Bounds on He₄⁶⁺ (75° rhombus, R = 1.25 bohr) carried over from other molecules

Two electrons move in the continuum around fixed nuclei: He(1), He(2), He(3) and He(4) go round a rhombus of side R, whose angle at He(1) is 75°, where R = 1.25. In atomic units Ĥ = h₁ + h₂ + 1/r₁₂, with h = −∇²/2 − 2/r_He(1) − 2/r_He(2) − 2/r_He(3) − 2/r_He(4). Energies omit the nuclear repulsion, 4·4/1.25 + 4/1.522 + 4/1.983 ≈ 17.445. The point group is D2h, with He(1) at (0.99, 0, 0), He(2) at (0, 0.76, 0), He(3) at (−0.99, 0, 0) and He(4) at (0, −0.76, 0). How well do certified results for other charges and sizes bound the energy E of its lowest singlet and triplet, with no new integral?

Bounds are rounded outwards (lower ones down, upper ones up), with L/κ and its weighted sum rounded down and the cost of missing charge up. Percentages come from the printed numbers.

Let another molecule have the certified lower bound L, and fit on some of these centres when enlarged κ times. Scaling gives κT − ΣZ/r + 1/r₁₂ ≥ L/κ with its charges Z, where T is the kinetic energy. Averaging over equivalent placings shares those charges out. From a library of solved molecules of comparable charge and size, a linear program picks some, with weights w that use no more repulsion than Ĥ has (Σw ≤ 1), and leave a share t = 1 − Σwκ ≥ 0 of T. If charges totalling z are missing once w is rounded down, they and tT are bounded like a hydrogenic atom, which costs z²/t for singlets and 5z²/(8t) for triplets. Then E is at least Σ wL/κ less that cost. Each row names a molecule, its charges and the centres that it is put on, and κ is the first two centres' distance here over that in the molecule (rounded up if irrational). The linear program is run with molecules of up to two, three and then four centres, and a run is left out if it closes under a tenth of the remaining gap to the direct upper bound below.

singlets of diatomics | L | κ | Z at He(1) | Z at He(2) | L/κ | w
Li₂⁴⁺ (3, 3) on He(2), He(4) | −11.539 | 1.521904/2 ≈ 0.76096 | 0 | 3 | −15.164 | 0.666
C₂¹⁰⁺ (6, 6) on He(1), He(3) | −44.857 | 1.983383/1.25 ≈ 1.58671 | 6 | 0 | −28.271 | 0.196
C₂¹⁰⁺ (6, 6) on He(1), He(3) | −43.354 | 1.983383/1.5 ≈ 1.32226 | 6 | 0 | −32.788 | 0.136
weighted sum |  | 0.99762188 | 1.992 | 1.998 | −20.0996 | 0.998

With z = 2·0.008 + 2·0.002 and t = 0.00237812, E ≥ −20.0996 − 0.1683 = −20.2679.

singlets of up to four centres | L | κ | Z at He(1) | Z at He(2) | L/κ | w
LiHe₂H⁶⁺ (3, 2, 1, 2) on He(1), He(2), He(3), He(4) | −15.357 | 1.25/1.25 = 1 | 2 | 2 | −15.357 | 1
weighted sum |  | 1 | 2 | 2 | −15.3570 | 1

No charge is missing, so E ≥ −15.3570. From above, the library's best singlet trial function for this shape, that of He₃H⁵⁺ (2, 2, 1, 2) on He(1), He(2), He(3), He(4), with κ = 1, has T ≤ 3.782, 1/r₁₂ ≤ 0.969 and Σ1/r ≥ 2.562 at He(1), 2.484 at He(2)/He(4) and 1.580 at He(3), so E ≤ 3.782 + (0.969 − 2·2.562 − 4·2.484 − 2·1.580) ≤ −13.469.

triplets of diatomics | L | κ | Z at He(1) | Z at He(2) | L/κ | w
Li₂⁴⁺ (3, 3) on He(2), He(4) | −11.508 | 1.521904/2 ≈ 0.76096 | 0 | 3 | −15.124 | 0.666
C₂¹⁰⁺ (6, 6) on He(1), He(3) | −44.837 | 1.983383/1.25 ≈ 1.58671 | 6 | 0 | −28.258 | 0.196
C₂¹⁰⁺ (6, 6) on He(1), He(3) | −43.352 | 1.983383/1.5 ≈ 1.32226 | 6 | 0 | −32.787 | 0.136
weighted sum |  | 0.99762188 | 1.992 | 1.998 | −20.0702 | 0.998

With z = 2·0.008 + 2·0.002 and t = 0.00237812, E ≥ −20.0702 − 0.1052 = −20.1754.

triplets of up to four centres | L | κ | Z at He(1) | Z at He(2) | L/κ | w
LiHe₂H⁶⁺ (2, 3, 2, 1) on He(1), He(2), He(3), He(4) | −13.715 | 1.25/1.25 = 1 | 2 | 2 | −13.715 | 1
weighted sum |  | 1 | 2 | 2 | −13.7150 | 1

No charge is missing, so E ≥ −13.7150. From above, the library's best triplet trial function for this shape, that of He₃H⁵⁺ (2, 2, 2, 1) on He(1), He(2), He(3), He(4), with κ = 1, has T ≤ 4.804, 1/r₁₂ ≤ 0.651 and Σ1/r ≥ 2.493 at He(1)/He(3), 2.302 at He(2) and 1.663 at He(4), so E ≤ 4.804 + (0.651 − 4·2.493 − 2·2.302 − 2·1.663) ≤ −12.447.

Solving this system directly shows the losses. In brackets is each bound's distance from the direct upper bound, relative to the ionization energy (the ion's ground energy, from a separate trial function, less this level's upper bound: −7.355 + 13.684 = 6.329 for ¹Ag, −7.355 + 12.600 = 5.245 for ³B₃u):

spin | direct enclosure | direct, without electron repulsion | carried lower bounds | carried upper bound
singlet | [−13.684566, −13.684453] | −14.712 (16%) | −20.2679 (104%), −15.3570 (26%) | −13.469 (3.4%)
triplet | [−12.6006506, −12.6005746] | −13.299 (13%) | −20.1754 (144%), −13.7150 (21%) | −12.447 (2.9%)